Bosons with frustrated hopping on the hexagonal close-packed lattice at filling 1

Each site of the infinite hexagonal close-packed lattice holds any number of bosons, n = b†b. A site has 6 in-plane bonds and 6 interlayer bonds.
H = Σ_in-plane K_ij + Σ_interlayer K_ij + Σ u_i, with K_ij = b_i†b_j + h.c. and u = 50n(n − 1).
Bound e, the lowest energy per site at mean density ⟨n⟩ = 1.

Bounds and percentage ranges are rounded outwards (lower ends down, upper ends up). Gaps and other percentages come from the printed numbers.

Anderson's bound writes H as a sum of overlapping cluster Hamiltonians h, each at least its lowest level. A chemical potential handles the density: replacing u by v = u − 7n shifts e by −7. Each h conserves N = Σ n, so small N can be diagonalized (levels at or near the minimum are rounded down, to certified floors). For the tail of large N, h is bounded by a sum of one-site floors, since ±K_ij ≤ n_i + n_j.
An in-plane bond has h = K₁₂ + (1/12)(v₁ + v₂). On |0, 2⟩, |1, 1⟩, |2, 0⟩ it is [43/6, √2, 0; √2, −7/6, √2; 0, √2, 43/6]. For N = 0…2 the lowest levels are 0, −1.583, −1.6219. For whole n the floor is (25/6)n² − 5.75n ≥ 8n − 65/6 on each end, so h ≥ 8N − 65/3, which is at least 2.3333 from N = 3 on.
An interlayer bond has the same h as an in-plane bond.
So e ≥ 7 + 3 × (−1.6219) + 3 × (−1.6219) ≥ −2.732.

Trial states bound e from above. The best Gutzwiller product of one-site states that was found has n = 1. On-site energy 0 and hopping 0 give e ≤ 0.000. Products of clusters of 2 sites, holding 1/6 of the interlayer bonds, give −0.019. Those of 3 sites, holding 1/9 of the in-plane bonds and 2/9 of the interlayer bonds, give −0.038. Those of 4 sites, holding 1/4 of the in-plane bonds and 1/4 of the interlayer bonds, give −0.056.

In the table, a cluster's bonds first have equal weights within a class, each with its share of its ends. Then each u, n and bond gets its own weight. The chemical potential is optimized for every entry. Sectors up to the listed N are certified one by one. A 4-clique is four mutually bonded sites. Gaps from the reweighted bounds to −0.056 are relative to T = 0.110, the size of the hopping energy in the cluster product.
clusters | sites | N ≤ | states in the largest sector | e ≥ (equal) | e ≥ (reweighted) | gap | seconds
bonds | 2, 2 | 24 | 25 | −2.731 | −2.731 | 2432% | 0.3
pairs of adjacent bonds of one class | 3, 3 | 6 | 28 | −1.911 | −1.670 | 1467% | 0.4
triangles | 3, 3, 3 | 6 | 28 | −1.337 | −1.192 | 1033% | 0.4
4-cliques | 4 | 8 | 165 | −0.767 | −0.767 | 646% | 0.2

For the 4-cliques, leaving the weights of n or of u unoptimized gives −0.767 or −0.767. With all weights free, also making equivalent sites agree on every P(n) up to n = 4 adds nothing visible. At the reweighted optimum (−0.767) the 4-site cluster has N = 4, and P(n) ≈ 0.006, 0.988, 0.006, <0.001, … on a site of degree 3, against 0.001, 0.999, <0.001, … in the cluster product. Thus −0.767 ≤ e ≤ −0.056, and the Gutzwiller bound is too high by 50% to 698% of T.

With the hopping scaled by s, using reweighted 4-cliques (the Gutzwiller bound stays at 0):
s | e ≥
1/4 | −0.057
1/2 | −0.214
3/4 | −0.455
5/4 | −1.138
3/2 | −1.561
2 | −2.534
As e is concave in s, the true hopping energy at s = 1 is at least (−2.534 + 0.056)/1 = −2.478.